A bulk donor with Weyl spin–orbit coupling, in a Zeeman field

In effective atomic units, H = ½p² + 0.2σ·p − σ_z − 1/r, with Pauli matrices σ. Enclose E, the lowest level with J_z = L_z + σ_z/2 = −1/2, in the 3D continuum.

Bounds are rounded outwards (lower ones down, upper ones up). Gaps and percentages come from the printed numbers.

Without the attraction, H₀ has the lowest band ½p² − √((0.2p_x)² + (0.2p_y)² + (0.2p_z − 1)²). At its minimum the spin lies along the field, and the energy is E₀ = −0.2²/2 − 1 = −1.02.

Absorbing the coupling into a matrix gauge field costs at most (0.04 + 0.04 + 0.04)/2, so the diamagnetic inequality gives E ≥ −0.5 − 0.06 − 1 = −1.56. Giving 0.415p² to the attraction puts its lowest level in this sector, n = 1, at −0.5/0.83. Then the band of H₀ − 0.415p² starts at −0.2²/0.34 − 1 = −19/17. Together, E ≥ −1.7201. From above, the trial function e^(−λr) with nℓ, m, spin = 1s, 0, ↓ has ⟨H⟩ = 0.5λ² − λ + 1, and λ = 1 gives E ≤ 0.5.

To prove E ≥ ε, show that H − ε has no negative eigenvalue. For a share t of the kinetic energy, write H − ε = [t(p² + λ²)/2 − 1/r] + W. The bracket is diagonal in the Sturmians, which are Coulomb functions with the common exponent λ and ⟨1/r⟩ = 1, here times i^ℓ. Its entries are tλn − 1, with n = radial nodes + ℓ + 1, so only the first few are negative. If W ≥ 0, then W ≥ WP(PWP)⁻¹PW for any projector P (Aronszajn), and with P on a few Sturmians that leaves a finite matrix. For one function φ, with w = ⟨s, Wφ⟩ on each Sturmian s, the determinant changes sign, so that one negative eigenvalue is lifted, if ⟨φ, Wφ⟩ + Σw²/(tλn − 1) < 0. Sturmians left out of a table have w = 0.

Take t = 0.76, λ = 0.8 and ε = −1.33. Then the band of H₀ − 0.38p² starts at −0.2²/0.48 − 1 = −13/12. That is at least ε + tλ²/2 = −1.0868, so W ≥ 0. For the single Sturmian φ with nℓ, m, spin = 1s, 0, ↓,
  Wφ = [0.192/r + 1.01 + 0.2σ·p − σ_z]φ.
The table has each operator's element between s and φ at λ = 1. By scaling, w is their sum with the weights 1.01/0.8 = 1.2625, 0.2 and −1/0.8 = −1.25, plus 0.192 for s = φ.
s (nℓ, m, spin) | overlap | σ·p | σ_z | w | tλn − 1 | w²/(tλn − 1)
1s, 0, ↓ | 1 | 0 | −1 | 2.705 | −0.392 | −18.67
2s, 0, ↓ | −√2/2 | 0 | √2/2 | −1.777 | 0.216 | 14.62
2p, 0, ↓ | 0 | −√2/2 | 0 | −0.1414 | 0.216 | 0.09256
2p, −1, ↑ | 0 | 1 | 0 | 0.2000 | 0.216 | 0.1852
The last column and ⟨φ, Wφ⟩ = 2.705 add up to −1.1 < 0. That lifts the bracket's only negative entry, so E ≥ −1.33.

Now P takes all Sturmians with n ≤ N. The upper bound is Rayleigh–Ritz's in the same shells, with its own λ, and both are checked in interval arithmetic.
N | functions | λ | t | lower | upper | gap/binding | seconds, given λ
1 | 1 | 0.8 | 0.76 | −1.33 | 0.5 | 14 | 0.009
2 | 4 | 0.65 | 0.66 | −1.199 | −1.128 | 0.55 | 0.01
3 | 9 | 0.65 | 0.53 | −1.1561 | −1.1467 | 0.073 | 0.009
5 | 25 | 0.65 | 0.51 | −1.149686 | −1.149596 | 6.9e-4 | 0.01
7 | 49 | 0.65 | 0.51 | −1.14963707 | −1.14963569 | 1.1e-5 | 0.01
10 | 100 | 0.8 | 0.36 | −1.1496360829 | −1.1496360755 | 5.7e-8 | 0.02
The binding energy obeys 0.1296360755 ≤ E₀ − E ≤ 0.1296360829, and relative gaps use its lower end. The earlier lower bounds fall short of the best upper one by 317% (diamagnetic inequality), 440% (shared kinetic energy) and 139% (one-function projection).

Perturbation theory from −1/2 adds 1 at first order, and −0.06 (ℓ = 1) at second order. Its total, 0.44, is above the best upper bound by 1230% of the binding energy.

Keeping only the lowest angular momenta, at N = 7 and the same λ, with t searched afresh:
max ℓ | its weight in ψ at N = 10 (uncertified) | lower | upper
0 | 0.0023 | −1.26 | 0.6
1 | 0.8088 | −1.181 | −1.129
2 | 0.1699 | −1.1546 | −1.1472
3 | 0.0175 | −1.15001 | −1.14942
4 | 0.0013 | −1.149659 | −1.149621

The best Ritz function's moments (uncertified), with the first trial's in brackets, are ⟨1/r⟩ ≈ 0.261 (1.00), ⟨r⟩ ≈ 4.81 (1.50), ⟨σ·p⟩ ≈ −0.246 (0) and ⟨σ_z⟩ ≈ 0.995 (−1.00).

Other levels, bounded the same way:
sector | level | lower | upper | level − E ≥ | ≤
J_z = 1/2 | 1 | −1.52895 | −1.52894 | −0.37932 | −0.37930
J_z = 3/2 | 1 | −1.14870 | −1.14869 | 0.00093 | 0.00095
J_z = −3/2 | 1 | −1.07752 | −1.07751 | 0.07211 | 0.07213

The sector's lowest level of H + gσ_z is concave in g, and its slope is the mean ⟨σ_z⟩. So the chords between lower bounds at ±g and E ≤ −1.1496360755 enclose that mean.
g | lower at g | lower at −g | mean ≥ | ≤
0.3 | −0.8521925826 | −1.4484290525 | 0.9914 | 0.9960
0.03 | −1.1198059175 | −1.1794779785 | 0.99433 | 0.99474
0.003 | −1.1466525175 | −1.1526197655 | 0.994519 | 0.994564